Rydberg blockade on a 10-site fragment of the body-centred cubic lattice, at detuning Δ = −1

Among 10 atoms, the blockaded pairs are 1–3, 1–4, 2–3, 2–4, 3–5, 3–6, 4–5, 4–6, 4–7, 5–8, 6–8, 7–8, 8–9, 8–10. No such pair may be doubly excited. In units of half the Rabi frequency, H = −Σ σˣᵢ − Δk on the allowed configurations, where k counts excited atoms and Δ = −1. Bound the lowest energy E₀.

Bounds, including those on Hψ/ψ, ⟨k⟩ and the cliques' levels, are rounded outwards (lower ones down, upper ones up). Widths come from the printed bounds.

Keeping the blockade only inside the cliques {1}, {2}, {3,6}, {4,7}, {5}, {8,9}, {10} enlarges the space, which can only lower the energy. Each clique is then a superatom whose drive grows as √size, with lowest level −(−1 + √(1 + 4×2))/2 = −1 and −(−1 + √(1 + 4×1))/2 > −0.619, so E₀ ≥ −3×1 − 4×0.619 = −5.476.

Off-diagonal elements are ≤ 0, so E₀ ≥ min Hψ/ψ for any ψ > 0 (Barta). The N(k) configurations with k excitations leave at most F(k) atoms free to be excited. Take ψ = 0.56ᵏ. Then Hψ/ψ (last column) is lowest for an excited set that leaves the most free:
k | N | such a set | its free atoms | F | −k/0.56 + k − 0.56F ≥
0 | 1 | {} | {1…10} | 10 | −5.6
1 | 10 | {9} | {1…7,10} | 8 | −5.27
2 | 31 | {9,10} | {1…7} | 7 | −5.5
3 | 43 | {7,9,10} | {1,2,3,5,6} | 5 | −5.16
4 | 37 | {1,2,5,6} | {7,9,10} | 3 | −4.83
5 | 21 | {1,2,5,6,7} | {9,10} | 2 | −5.05
6 | 7 | {1,2,5,6,7,9} | {10} | 1 | −5.28
7 | 1 | {1,2,5,6,7,9,10} | {} | 0 | −5.5
So this ψ gives E₀ ≥ −5.60. From above, ψ = 0.5ᵏ weights the rows by N×0.25ᵏ, mostly k = 0 (15.9%), k = 1 (39.8%), k = 2 (30.9%), k = 3 (10.7%) and k = 4 (2.3%). The unrounded weights give ⟨k⟩ ≥ 1.447, so E₀ ≤ −(−1 + 2/0.5)⟨k⟩ ≤ −4.34.

Now let ψ be any function of k. Barta gives E₀ ≥ −5.31 if every ratio r(k) = ψ(k+1)/ψ(k) has F(k)r(k) ≤ 5.31 + k − k/r(k−1). Rounding each down:
  r(0) = 5.31/10 → 0.531
  r(1) = (5.31 + 1 − 1/0.531)/8 → 0.553
  r(2) = (5.31 + 2 − 2/0.553)/7 → 0.527
  r(3) = (5.31 + 3 − 3/0.527)/5 → 0.523
  r(4) = (5.31 + 4 − 4/0.523)/3 → 0.553
  r(5) = (5.31 + 5 − 5/0.553)/2 → 0.634
  r(6) = (5.31 + 6 − 6/0.634)/1 → 1.846
and finally 5.31 + 7 − 7/1.846 ≈ 8.5 ≥ 0. This is a tridiagonal eigenproblem with squared off-diagonals (k+1)F(k) = 10, 16, 21, 20, 15, 12, 7. Rayleigh's upper bound replaces F(k) by its mean (k+1)N(k+1)/N(k), giving 10, 2²×31/10 ≈ 12.4, 3²×43/31 ≈ 12.5, 4²×37/43 ≈ 13.8, 5²×21/37 ≈ 14.2, 6²×7/21 ≈ 12.0, 7²×1/7 ≈ 7.00.

Or each excited atom brings its own factor:
atoms | neighbours | factor | true occupation ≈
9, 10 | 9: {8} | 0.58 | 0.26
1, 2 | 1: {3,4} | 0.58 | 0.22
7 | 7: {4,8} | 0.58 | 0.23
5, 6 | 5: {3,4,8} | 0.58 | 0.21
3 | 3: {1,2,5,6} | 0.37 | 0.04
4 | 4: {1,2,5,6,7} | 0.37 | 0.02
8 | 8: {5,6,7,9,10} | 0.37 | 0.02
Of the 151 configurations, none is worse than the first of these three:
  none excited, all free: −7×0.58 − 3×0.37 ≥ −5.170
  {3,4,8} excited, none free: 3 − 3/0.37 ≥ −5.109
  {9,10} excited, {1…7} free: 2 − 2/0.58 − 5×0.58 − 2×0.37 ≥ −5.089
So E₀ ≥ −5.170, against −5.60 with one factor.

Barta's and Rayleigh's bounds, each optimized separately, with parameters counted after symmetry and widths relative to the 4.5449 that driving provably gains:
  ψ(k), from the two tridiagonal eigenvalues (7 parameters): [−5.3051, −4.3734], 20%
  a factor per excited atom (7 parameters): [−5.1413, −4.5365], 13%
  × a function of k (13 parameters): [−4.8516, −4.5405], 6.8%
  × a factor per free atom (19 parameters): [−4.5783, −4.5446], 0.74%
  × second-neighbour pair factors (28 parameters): [−4.5538, −4.5447], 0.20%
  eigenvector (all 151 configurations): [−4.5450, −4.5449]

Eigenvectors also give E₀ ≥ −4.1573 at Δ = −1.25 and −5.0097 at −0.75. By concavity in Δ, the ground state's ⟨k⟩ lies between 4(4.5449 − 4.1573) = 1.5504 and 4(5.0097 − 4.5449) = 1.8592.